Ground state of 34 particles with the Coulomb repulsion 1/r in a hard-walled disc

34 identical classical particles are confined to the disc ρ ≤ 1 in 2 dimensions. Each of the 561 pairs adds v = 1/r, with r the straight-line distance. Enclose the lowest energy E₀ over all configurations.

Bounds, including the cost of any other n, are rounded outwards (lower ones down, upper ones up). Gaps come from the printed bounds.

The tangent in r² at r = 1.44 gives v ≥ 1.0416 − 0.16745r² (rounded outwards). All points lie in a ball of squared radius 1, so Σ_pairs r² ≤ 1156, and E₀ ≥ 390. A regular 34-gon at ρ = 1 has the distances 0.185, 0.367, 0.547, 0.722, 0.891, 1.053, 1.205, 1.347, 1.478, 1.596, 1.7, 1.79, 1.865, 1.924, 1.966, 1.991, 2. Unrounded, they give v = 5.42, 2.72, 1.83, 1.38, 1.12, 0.950, 0.830, 0.742, 0.677, 0.627, 0.588, 0.559, 0.536, 0.520, 0.509, 0.502, 0.500, so E₀ ≤ 671.9.

The best of 600 numerical descents (one mirror line), with its particles grouped by ρ, and with distances and energies from the unrounded positions:
particles | ρ | azimuths φ (°) | nearest r | Σv within
1 | 0 | – | 0.553 | 0
7 | 0.553 | 40 92 143 195 246 298 349 | 0.45 to 0.46 | 29.17
26 | 1 | 0 14 28 41 55 69 83 97 111 125 138 152 166 180 194 208 221 235 249 263 277 291 305 318 332 346 | 0.24 | 364.03
Pairs between rows add 12.66 (1 with 2), 26.00 (1 with 3), 198.98 (2 with 3). The total, verified and rounded up, gives E₀ ≤ 630.84.

Let K(x, x′) = Σ_m K_m(ρ, ρ′) cos m(φ − φ′). If each K_m is a positive semidefinite form in a few functions of ρ, then Σ_ij K, with i = j included, is a sum of squares. Subtracting it and sharing the one-body terms among the pairs gives E₀ ≥ 561 min [v − 2K(x, x′) + W(x) + W(x′)] with W = −K(x, x)/33. With functions adapted to the trial configuration above, a semidefinite program picks K at sampled positions, and the minimum is then bounded rigorously on small cells that cover all positions. Its dual, the relaxed optimum, is a pair distribution that no configuration need have. The table gives its (uncertified) particle count and mean ρ in zones cut midway between the rows above. Gaps are relative to 34a|v′(a)| = 141, with a = 0.241 the median nearest distance.
functions for m = 0, 1, … | relaxed optimum | lower bound | gap | seconds
4 2 2 2 1 1 | 1 at 0.01, 0.02 at 0.49, 32.98 at 1 | 553.5 | 55% | 6.9
5 3 3 2 2 2 1 1 1 1 | 0.27 at 0.14, 4.46 at 0.45, 29.27 at 1 | 601.5 | 21% | 5.6
7 5 4 4 4 3 3 2 2 2 1 1 1 1 1 | 0.88 at 0.15, 6.07 at 0.53, 27.05 at 1 | 624.07 | 4.8% | 9.2
9 7 7 6 6 5 5 5 4 4 3 3 3 2 2 2 1 1 1 1 1 1 | 1 at ≈0, 7 at 0.55, 26 at 1 | 630.41 | 0.30% | 25
11 9 9 8 8 7 7 7 6 6 5 5 5 4 4 4 3 3 2 2 2 1 1 1 1 1 1 1 | 1 at ≈0, 7.11 at 0.56, 25.89 at 1 | 630.63 | 0.15% | 28

A harmonic costs nothing on a thin ring where its own sum vanishes. On the trial's largest row, the unrounded angles give Σ_ij cos m(φ − φ′) = 0, 0, 0, 0, 7×10⁻⁹, 0, 0.01, 0, 0, 0, 0, 1×10⁻⁵, 0, 9×10⁻⁶ for m = 1 to 14. Most of the best kernel's gap of 0.21 is lost in passing from sampled positions to whole cells.

The number n of particles with ρ < 0.28125 is 1 in the trial and 1 in the best kernel's relaxed optimum. Once n is fixed, pairs with two, one or no particles there can have separate minima. For n = 1 a new kernel gives 33 × 1.12648 + 528 × 1.124 ≥ 630.64. One more kernel is made for n = 0 and one for n = 2 to 34 together (128 s in all), and each n takes the best bound from any kernel, the earlier ones included:
n | E, at least
0 | 631.28
1 | 630.64
2 | 631.17
3 | 631.76
4 to 34 | 632.32
Every ground state thus has n = 1, and any other n costs at least 0.33 more. In all, 630.64 ≤ E₀ ≤ 630.84, a gap of 0.14% against the tangent's 171%.